Bottom of the lowest band, from local energies, in a tetragonal lattice with space group P4̄2m

A particle in the infinite continuum has H = −∇² + V, where

V = 0.3 C₁ − 0.1 C₂ − 0.3 C₃
C₁ = cos z
C₂ = cos x + cos y
C₃ = sin x sin y sin z

The coordinates are the phases bᵢ·r of the cell's reciprocal basis, so ∇² = ∂x² + ∂y² + 0.75∂z², with energies in units of ħ²b₁²/2m. Reciprocal vectors G = (h, j, l) have integer entries, and |G|² = h² + j² + 0.75l². Bound the least energy E₀, which is measured from V's mean.

Bounds are rounded outwards (lower ones down, upper ones up). Percentages come from the printed numbers.

Term by term V ≥ −(0.3×1 + 0.1×2 + 0.3×1) = −0.8, and subdividing the cell proves V ≥ v = −0.501. To improve on E₀ ≥ −0.501, write H = (∇ + ∇S)†·(∇ + ∇S) + ε, with S real and periodic. Here ε = V + ∇²S − |∇S|² is the local energy of exp(−S). The first term is nonnegative and annihilates exp(−S), so min ε ≤ E₀ ≤ max ε (Barta).

Build S from C₁, C₂ and C₃. Each symmetrized wave C below has −∇²C = tC, so its coefficient in ∇Cᵢ·∇Cⱼ is that in CᵢCⱼ times (tᵢ + tⱼ − t)/2.

wave | t | size at most
C₁ | 0.75 | 1
C₂ | 1 | 2
C₃ | 2.75 | 1
C₄ = cos x cos z + cos y cos z | 1.75 | 2
C₅ = cos x cos y | 2 | 1
C₆ = cos 2z | 3 | 1
C₇ = cos 2x + cos 2y | 4 | 2
C₈ = sin x sin y sin 2z | 5 | 1
C₉ = sin 2x sin y sin z + sin x sin 2y sin z | 5.75 | 2
C₁₀ = cos 2x cos 2z + cos 2y cos 2z | 7 | 2
C₁₁ = cos 2x cos 2y | 8 | 1
C₁₂ = cos 2x cos 2y cos 2z | 11 | 1

C₁² = 1/2 + (1/2) C₆, so |∇C₁|² = 3/8 − (3/8) C₆
C₁C₂ = C₄, so ∇C₁·∇C₂ = 0
C₁C₃ = (1/2) C₈, so ∇C₁·∇C₃ = −(3/8) C₈
C₂² = 1 + 2 C₅ + (1/2) C₇, so |∇C₂|² = 1 − (1/2) C₇
C₂C₃ = (1/2) C₉, so ∇C₂·∇C₃ = −(1/2) C₉
C₃² = 1/8 − (1/8) C₆ − (1/8) C₇ + (1/8) C₁₀ + (1/8) C₁₁ − (1/8) C₁₂, so |∇C₃|² = 11/32 − (5/32) C₆ − (3/32) C₇ − (3/32) C₁₀ − (5/32) C₁₁ + (11/32) C₁₂

For S = s₁C₁ + s₂C₂ + s₃C₃, ε has mean −0.375 s₁² − s₂² − 0.34375 s₃², and its terms include C₁ times 0.3 − 0.75 s₁, C₂ times −0.1 − s₂ and C₃ times −0.3 − 2.75 s₃.

The coefficients 0.4, −0.1 and −6/55 would make ∇²S cancel V. Tuned for a term-by-term estimate, S = 0.4 C₁ − 0.1 C₂ − 0.11 C₃ gives
ε = −0.074159375 + 0.0025 C₃ + 0.061890625 C₆ + 0.006134375 C₇ − 0.033 C₈ + 0.011 C₉ + 0.001134375 C₁₀ + 0.001890625 C₁₁ − 0.004159375 C₁₂.
The waves add up to at most 0.13998 in size, so E₀ ≥ −0.2142.

Tuned for the true minimum, S = 0.3 C₁ − 0.092 C₂ − 0.098 C₃ gives
ε = −0.045515375 + 0.075 C₁ − 0.008 C₂ − 0.0305 C₃ + 0.035250625 C₆ + 0.005132375 C₇ − 0.02205 C₈ + 0.009016 C₉ + 0.000900375 C₁₀ + 0.001500625 C₁₁ − 0.003301375 C₁₂.
At (π/2, π/2, π/2), ε ≈ −0.1149, and subdivision proves −0.1218 ≤ ε ≤ 0.092 everywhere.

Since min ε is concave in S, it can be maximized numerically, and then proved by subdivision. The listed waves join S in order of their terms' sizes in the last ε above. The shortfall is measured from the upper end of −0.070037 ≤ E₀ ≤ −0.070036, which Ritz's method and a Schur complement give in 636 fully symmetric functions (the ground state is positive, so it has that symmetry).

waves in S | rounded coefficients of C₁, C₂, C₃ | E₀ ≥ | relative shortfall | time
C₁, C₂ and C₃ | 0.30, −0.092, −0.098 | −0.1216 | 74% | 72 ms
+ C₆, C₈ | 0.37, −0.093, −0.10 | −0.0934 | 33% | 0.1 s
+ C₇, C₉, C₁₂ | 0.37, −0.099, −0.11 | −0.0793 | 13% | 0.5 s
+ C₄, C₅, C₁₀, C₁₁ | 0.37, −0.099, −0.11 | −0.0780 | 11% | 1.1 s
+ 12 more from the previous row's ε | 0.38, −0.099, −0.11 | −0.0717 | 2.4% | 0.7 s
+ 24 more from the previous row's ε | 0.38, −0.099, −0.11 | −0.07017 | 0.19% | 2.0 s

Add one wave to C₁, C₂ and C₃ and optimize again, for six of the nine others. C₆ with a rounded coefficient of 0.011 gives E₀ ≥ −0.1074 (removing 28% of the shortfall), C₇ with 0.0023 gives −0.1158 (11%), C₈ with −0.0037 gives −0.1191 (4.8%), C₉ with 0.0015 gives −0.1148 (13%), C₁₀ with −0.0013 gives −0.1162 (10%) and C₁₂ with 0.00099 gives −0.1193 (4.5%).

Second-order perturbation theory gives −0.3²×(1/2)/0.75 − 0.1²×1/1 − 0.3²×(1/8)/2.75 ≈ −0.07409, which is provably too low, by about 5.8% of |E₀|.